Sobolev-type inequalities for a quadratic-plus-cubic potential in five dimensions

(a) A particle in five dimensions has H = −∇² + V with V = r³ + r²/4 (ħ²/2m = 1). E₀ is its lowest energy with angular momentum ℓ = 1. Bound E₀ from below by integrals over the classically allowed region.
(b) As in (a), with V = r³ + 2r².
(c) As in (a), with V = r³ + 4r².

Bounds are rounded outwards (lower ones down, upper ones up), and integrals are rounded up. Gaps and percentages come from the rounded numbers as printed.

(a) Writing ψ = rYf(r), with Y a spherical harmonic, makes f a radial function in 7 dimensions, with ∇²f = f″ + 6f′/r and weight r⁶.

On the line, a well −v binds with energy at most κ², where κ^(2p − 1) = Cₚ∫vᵖ, C₁ = 1/2, C₂ = 3/16 and C₃ = 5/36 (Keller's sharp form of Sobolev's inequality). In the variable ln r, H ≥ μ says that the well r²(μ − V) binds with κ ≤ 5/2. V increases, so for μ = V(R) it is enough that Cₚ∫r^(2p − 1)(μ − V)ᵖ dr over (0, R) is at most (5/2)^(2p − 1).

With r = Rs, μ − V = a(1 − s³) + b(1 − s²), where a = R³ and b = R²/4. Let Iₚ = ∫r^(2p − 1)(μ − V)ᵖ over (0, R).

I₁ = R²(3a/10 + b/4) = 3R⁵/10 + R⁴/16. At R = 1.7, with each term rounded up, that is at most 4.26 + 0.523 = 4.783, within the allowed 5, so E₀ ≥ 1.7³ + (1/4)·1.7² = 11271/2000 > 5.635.

I₂ = R⁴(9a²/140 + 13ab/126 + b²/24) = 9R¹⁰/140 + 13R⁹/504 + R⁸/384. At R = 2.005, with each term rounded up, that is at most 67.5 + 13.51 + 0.69 = 81.7, within the allowed 250/3, so E₀ ≥ 2.005³ + (1/4)·2.005² > 9.065.

I₃ = R⁶(a³/60 + 73a²b/1848 + 269ab²/8580 + b³/120) = R¹⁵/60 + 73R¹⁴/7392 + 269R¹³/137280 + R¹²/7680. At R = 1.99, with each term rounded up, that is at most 506.6 + 150.9 + 15.1 + 0.6 = 673.2, within the allowed 5625/8, so E₀ ≥ 1.99³ + (1/4)·1.99² > 8.870.

Upper bound. The mean energy of any trial state is at least E₀. The state f = e^(−a²r²/2) has ⟨rⁿ⁺²⟩/⟨rⁿ⟩ = (n + 7)/(2a²) and ⟨r⟩ = 16/(5√π·a), and kinetic energy 7a²/2. So ⟨H⟩ = 7a²/2 + 64/(5√π·a³) + 7/(8a²), which has a minimum near a = 1.28, and a = 32/25 gives E₀ ≤ 3584/625 + 3125/(512√π) + 4375/8192 < 9.712.

So 9.065 ≤ E₀ ≤ 9.712, a gap of 6.7% of the height above the bottom of the well. Numerically (uncertified) E₀ ≈ 9.6973. On the same scale the lower bounds 5.635, 9.065 and 8.870 miss it by 42%, 6.5% and 8.5%, and the upper by 0.15%.

(b) With r = Rs, μ − V = a(1 − s³) + b(1 − s²), where a = R³ and b = 2R².

I₁ = R²(3a/10 + b/4) = 3R⁵/10 + R⁴/2. At R = 1.5, with each term rounded up, that is at most 2.279 + 2.532 = 4.811, within the allowed 5, so E₀ ≥ 1.5³ + 2·1.5² = 63/8 = 7.875.

I₂ = R⁴(9a²/140 + 13ab/126 + b²/24) = 9R¹⁰/140 + 13R⁹/63 + R⁸/6. At R = 1.8, with each term rounded up, that is at most 22.96 + 40.94 + 18.37 = 82.27, within the allowed 250/3, so E₀ ≥ 1.8³ + 2·1.8² = 1539/125 = 12.312.

I₃ = R⁶(a³/60 + 73a²b/1848 + 269ab²/8580 + b³/120) = R¹⁵/60 + 73R¹⁴/924 + 269R¹³/2145 + R¹²/15. At R = 1.79, with each term rounded up, that is at most 103.5 + 274 + 242.9 + 72.2 = 692.6, within the allowed 5625/8, so E₀ ≥ 1.79³ + 2·1.79² > 12.143.

Upper bound. The state f = e^(−a²r²/2) has ⟨rⁿ⁺²⟩/⟨rⁿ⟩ = (n + 7)/(2a²) and ⟨r⟩ = 16/(5√π·a), and kinetic energy 7a²/2. So ⟨H⟩ = 7a²/2 + 64/(5√π·a³) + 7/a², which has a minimum near a = 1.43, and a = 36/25 gives E₀ ≤ 4536/625 + 3125/(729√π) + 4375/1296 < 13.052.

So 12.312 ≤ E₀ ≤ 13.052, a gap of 5.7% of the height above the bottom of the well. Numerically (uncertified) E₀ ≈ 13.0436. On the same scale the lower bounds 7.875, 12.312 and 12.143 miss it by 40%, 5.6% and 6.9%, and the upper by 0.064%.

(c) With r = Rs, μ − V = a(1 − s³) + b(1 − s²), where a = R³ and b = 4R².

I₁ = R²(3a/10 + b/4) = 3R⁵/10 + R⁴. At R = 1.35, with each term rounded up, that is at most 1.346 + 3.322 = 4.668, within the allowed 5, so E₀ ≥ 1.35³ + 4·1.35² = 78003/8000 > 9.750.

I₂ = R⁴(9a²/140 + 13ab/126 + b²/24) = 9R¹⁰/140 + 26R⁹/63 + 2R⁸/3. At R = 1.645, with each term rounded up, that is at most 9.33 + 36.41 + 35.75 = 81.49, within the allowed 250/3, so E₀ ≥ 1.645³ + 4·1.645² > 15.275.

I₃ = R⁶(a³/60 + 73a²b/1848 + 269ab²/8580 + b³/120) = R¹⁵/60 + 73R¹⁴/462 + 1076R¹³/2145 + 8R¹²/15. At R = 1.635, with each term rounded up, that is at most 26.6 + 154.2 + 299.4 + 194.7 = 674.9, within the allowed 5625/8, so E₀ ≥ 1.635³ + 4·1.635² > 15.063.

Upper bound. The state f = e^(−a²r²/2) has ⟨rⁿ⁺²⟩/⟨rⁿ⟩ = (n + 7)/(2a²) and ⟨r⟩ = 16/(5√π·a), and kinetic energy 7a²/2. So ⟨H⟩ = 7a²/2 + 64/(5√π·a³) + 14/a², which has a minimum near a = 1.56, and a = 19/12 gives E₀ ≤ 2527/288 + 110592/(34295√π) + 2016/361 < 16.179.

So 15.275 ≤ E₀ ≤ 16.179, a gap of 5.6% of the height above the bottom of the well. Numerically (uncertified) E₀ ≈ 16.1693. On the same scale the lower bounds 9.750, 15.275 and 15.063 miss it by 40%, 5.5% and 6.8%, and the upper by 0.060%.